Enclosing the natural occupation numbers of cis-HNSO

HNSO is a chain H–N–S–O with dihedral angle τ (0° is cis), with z pointing from N to S and H in the yz plane on the +y side. It has N–H = 1.03 Å, N–S = 1.54 Å, O–S = 1.48 Å, ∠HNS = 115°, ∠OSN = 120° and τ = 0°. Ĥ is the Coulomb Hamiltonian of 14 electrons (18 more are frozen) in 10 orbitals: 9a′² 10a′² 11a′² 2a″² 12a′² 13a′² 3a″² of Hartree–Fock (RHF) in cc-pVDZ, and the lowest 3 of the 4 virtual combinations closest to the STO-3G space. Its rounded integrals define a finite-basis problem, not the continuum one. Energies are in mEh, with totals counted from E(RHF) = −527.336 Eh. The Fock levels are 9a′ −864 (37% on S), 10a′ −688 (43% on O), 11a′ −624, 2a″ −602 (47% on S), 12a′ −494 (58% on N), 13a′ −459 (58% on O), 3a″ −431 (52% on N), 4a″ 98 (49% on S), 14a′ 422 (50% on S) and 15a′ 474 (38% on S). Percentages are uncertified weights of orbitals on atoms and, below, of vectors in excitations i → a of the RHF determinant (only the largest are listed).

ψ is the lowest of 2528 ¹A′ states (in Cs), and n₁ ≥ … ≥ n₁₀ are the eigenvalues of its spin-summed one-electron density matrix. Given sharp floors L under its energy and β under the next level, bound them from the energies E and occupations of trial states φ: the normalized Møller–Plesset wavefunctions through a given order. Bounds are rounded outwards. Widths are taken from the printed bounds; other table entries, intermediate steps and diagnostics use unrounded values.

As an exception, sums of occupations come from their rounded bounds. The margin (±) from Weyl's inequality is rounded up.

The second ¹A′ level (72% 3a″ → 4a″), rounded down, is β = 195. A verified Cholesky factorization of Ĥ − β plus a rank-one term proves that only ψ lies below it (this step needs the whole matrix, and is not timed below). A converged Temple bound gives L ≈ −89.448. By Eckart, the angle between φ and ψ has sin²θ ≤ (E − L)/(β − L). Half of any orbital's occupation is a probability, sin²α, and no measurement separates two states by more than their angle, so α moves by at most θ. By min–max this holds for each n_k.

Order 2 lies 3.6225 above L, so θ ≤ arcsin √(3.6225/284.448) ≈ 0.1131. Its n₈ = 0.0811 has α = 0.2027, so ψ's lies between 2 sin²(0.2027 − θ) and 2 sin²(0.2027 + θ), in [0.016, 0.193]. Its n₇ = 1.9412 has α = 1.3985, so ψ's lies between 2 sin²(1.3985 − θ) and 2 sin²(1.3985 + θ), in [1.841, 1.993]. Weyl's inequality with the trace distance gives only n₈ = 0.0811 ± 0.226, which does not even prove it positive. The last column divides by the uncertified true n₈ = 0.107.
φ | dimension | ms to find φ | E − L | θ ≤ | true θ (uncertified) | n₇ of φ | of ψ | n₈ of φ | of ψ | width/n₈
RHF | 1 | <0.1 | 89.4 | 0.596 | 0.29 | 2 | [1.371, 2] | 0 | [0, 0.629] | 5.9
order 1 | 136 | 9 | 13.7 | 0.222 | 0.12 | 1.9590 | [1.744, 2] | 0.0580 | [0, 0.294] | 2.7
order 2 | 1528 | 17 | 3.62 | 0.114 | 0.056 | 1.9412 | [1.841, 1.993] | 0.0811 | [0.016, 0.193] | 1.7
order 3 | 2528 | 24 | 1.80 | 0.0797 | 0.032 | 1.9274 | [1.856, 1.975] | 0.0986 | [0.041, 0.179] | 1.3
order 4 | 2528 | 34 | 1.39 | 0.0700 | 0.020 | 1.9242 | [1.861, 1.969] | 0.1015 | [0.049, 0.172] | 1.1
order 6 | 2528 | 51 | 1.32 | 0.0681 | 0.016 | 1.9207 | [1.859, 1.966] | 0.1054 | [0.053, 0.175] | 1.1
order 8 | 2528 | 68 | 1.42 | 0.0707 | 0.016 | 1.9200 | [1.855, 1.966] | 0.1062 | [0.051, 0.179] | 1.2

With order 6's θ ≤ 0.0681:
occupation | φ's natural orbital | in φ | α | in ψ
n₁ | 52% 9a′ | 1.9975 | 1.5356 | [1.978, 2]
n₂ | 61% 10a′ | 1.9953 | 1.5221 | [1.972, 2]
n₃ | 45% 9a′ | 1.9912 | 1.5042 | [1.963, 2]
n₄ | 50% 13a′ | 1.9847 | 1.4832 | [1.951, 2]
n₅ | 98% 2a″ | 1.9782 | 1.4661 | [1.940, 1.998]
n₆ | 44% 12a′ | 1.9747 | 1.4582 | [1.935, 1.997]
n₇ | 98% 3a″ | 1.9207 | 1.3704 | [1.859, 1.966]
n₈ | 100% 4a″ | 0.1054 | 0.2316 | [0.053, 0.175]
n₉ | 92% 14a′ | 0.0361 | 0.1347 | [0.008, 0.082]
n₁₀ | 93% 15a′ | 0.0163 | 0.0903 | [0, 0.050]

The weak occupations, from n₈ on, add up to [0.06, 0.31], while 14 less the others gives [0.03, 0.41]. Between 0.02 and 1.98, a common rule for choosing active orbitals, lie n₇ to n₈, and 8 others remain undecided. Lowering L by 0.1 would widen n₈ to [0.051, 0.178], by 1 to [0.039, 0.201] and by 10 to [0.002, 0.346].

Varying O–S, with new orbitals, order 6 gives:
O–S | E − L | β − L | θ ≤ | n₇ of φ | of ψ | n₈ of φ | of ψ
1.30 Å | 0.0577 | 327 | 0.0133 | 1.9380 (3a″) | [1.928, 1.947] | 0.0803 (4a″) | [0.070, 0.092]
1.48 Å | 1.32 | 284 | 0.0681 | 1.9207 (3a″) | [1.859, 1.966] | 0.1054 (4a″) | [0.053, 0.175]
1.70 Å | 20.4 | 203 | 0.323 | 1.9009 (3a″) | [1.458, 2] | 0.1377 (4a″) | [0, 0.616]
2.00 Å | 7.35 | 105 | 0.268 | 1.9035 (3a″) | [1.558, 2] | 0.1370 (4a″) | [0, 0.516]
2.40 Å | 17.3 | 32 | 0.825 | 1.9063 (2a″) | [0.507, 2] | 0.1095 (4a″) | [0, 1.524]